Bounds on the addition energy of a seven-site cluster with 17 bonds in the Hubbard model

The seven sites have one orbital each, and the 17 bonds are 1–2–…–7, 1–3, 1–5, 1–6, 1–7, 2–5, 2–6, 2–7, 3–7, 4–6, 4–7 and 5–7. The Hamiltonian is H = −t Σ hᵢⱼ + U Σ nᵢ↑nᵢ↓, where hᵢⱼ = Σσ (c†ᵢσ cⱼσ + h.c.) hops along a bond. Here t = 1 and U = 12, so energies are in units of t.

E(N) is the lowest energy of this finite lattice model with N electrons and any spin. We bound Δ = E(7) + E(5) − 2E(6).

Bounds are rounded outwards (lower ones down, upper ones up). Differences and percentages come from the printed numbers.

The one-electron levels are −4.932, −0.414, −0.323, 1 (twice), 1.255 and 2.414, so six free electrons close a shell below a gap of 1.323.

energy | N = 5 | N = 6 | N = 7 | second difference
free electrons | −11.015 | −11.338 | −10.338 | 1.323
least interaction energy | 0 | 0 | 0 | 0
best determinant found (upper bounds) | −5.475 | −3.938 | −1.914 | 0.487
Lanczos vector (upper bounds) | −6.893 | −5.107 | −2.261 | 1.060

The Lanczos vectors have spins 1/2, 0 and 1/2. To prove Δ > 0, lower bounds on E(5) and E(7) must add up to more than 2×(−5.107) = −10.214. For each N we minimize ⟨H⟩ over moments for which ⟨A†B⟩ is a positive semidefinite matrix and ⟨A†(Σnᵢ − N)⟩ = 0, averaging over the eight permutations of the sites that preserve H, and verify the dual solution in interval arithmetic. For N = 5 and 7 every multiplet has a member with total Sᶻ = ½, so that is fixed too. Operators that lead to an impossible sector are set to annihilate the state. Rung 0 draws A and B from 1, cᵢσ, nᵢ, nᵢ↑nᵢ↓, cᵢ↑cᵢ↓ and the spins Sᵢ, and each later rung adds a family, all together with adjoints, spin-rotated images and i ↔ j.

rung | added | most moments | seconds | E(5) ≥ | E(6) ≥ | E(7) ≥ | Δ ≥ | Δ ≤
0 | – | 91 | 0.2 | −11.012 | −10.967 | −9.839 | −10.637 | 12.780
1 | nᵢ↓cᵢ↑ on the 7 sites | 127 | 0.2 | −8.272 | −6.753 | −3.956 | −2.014 | 4.352
2 | Sᶻᵢcⱼ↑ + S⁻ᵢcⱼ↓ on the 17 bonds | 447 | 1.1 | −7.342 | −5.545 | −2.520 | 0.352 | 1.936
3 | Sᶻᵢcₖ↑ + S⁻ᵢcₖ↓ on the 4 pairs i, k two bonds apart | 557 | 1.8 | −7.148 | −5.362 | −2.323 | 0.743 | 1.570
4 | S⁺ᵢcⱼ↓ on the 17 bonds | 862 | 18 | −7.085 | −5.346 | −2.314 | 0.815 | 1.538
5 | nᵢcⱼ↑ on the 17 bonds | 1359 | 50 | −7.021 | −5.248 | −2.305 | 0.888 | 1.342
6 | three-site density matrices, ρ ⪰ 0 on the 33 connected triples | 1988 | 65 | −7.004 | −5.230 | −2.283 | 0.927 | 1.306
7 | c†c and cc on all 21 pairs (the D, Q and G conditions) | 2096 | 69 | −6.986 | −5.219 | −2.276 | 0.952 | 1.284

Rung 2 is the first to prove Δ > 0. By the last, six electrons are favoured over both 5 and 7 for every chemical potential between −5.107 + 6.986 = 1.879 and −2.276 + 5.107 = 2.831. Rung 3 shows that the determinants' 0.487 is too low. The last brackets on the three energies are 0.093, 0.112 and 0.015 wide, which makes that on Δ 0.332 wide, or 31% of the trial states' |Δ|.

Rung 7 gives these bounds when it is told less about the sector.

rung 7 with | E(5) ≥ | E(6) ≥ | E(7) ≥ | Δ ≥ | Δ ≤
no condition on Sᶻ | −7.054 | −5.219 | −2.335 | 0.825 | 1.284
only ⟨Σnᵢ⟩ = N | −7.065 | −5.228 | −2.335 | 0.814 | 1.302

These are some of the last rung's uncertified moments, with the symmetry-averaged trial states' in brackets.

moment | N = 5 | N = 6 | N = 7
⟨n₁⟩ | 0.718 (0.730) | 0.871 (0.871) | 1.000 (0.999)
⟨n₃⟩ | 0.799 (0.791) | 0.826 (0.822) | 0.993 (0.992)
⟨n₇⟩ | 0.531 (0.498) | 0.863 (0.873) | 1.016 (1.018)
Σ⟨nᵢ↑nᵢ↓⟩ | 0.106 (0.108) | 0.142 (0.139) | 0.162 (0.155)

Around other electron numbers, rung 7 gives:

N | E(N) ≥ | E(N) ≤ | Δ ≥ | trial Δ | Δ ≤
2 | −8.956 | −8.955 | – | – | –
3 | −8.713 | −8.712 | 0.022 | 0.042 | 0.044
4 | −8.446 | −8.427 | 1.155 | 1.249 | 1.287
5 | −6.986 | −6.893 | 0.121 | 0.252 | 0.438
6 | −5.219 | −5.107 | 0.952 | 1.060 | 1.284
7 | −2.276 | −2.261 | 5.978 | 6.342 | 6.372
8 | 6.675 | 6.927 | 1.485 | 1.545 | 2.049
9 | 17.615 | 17.660 | 1.362 | 1.798 | 1.888
10 | 30.007 | 30.191 | – | – | –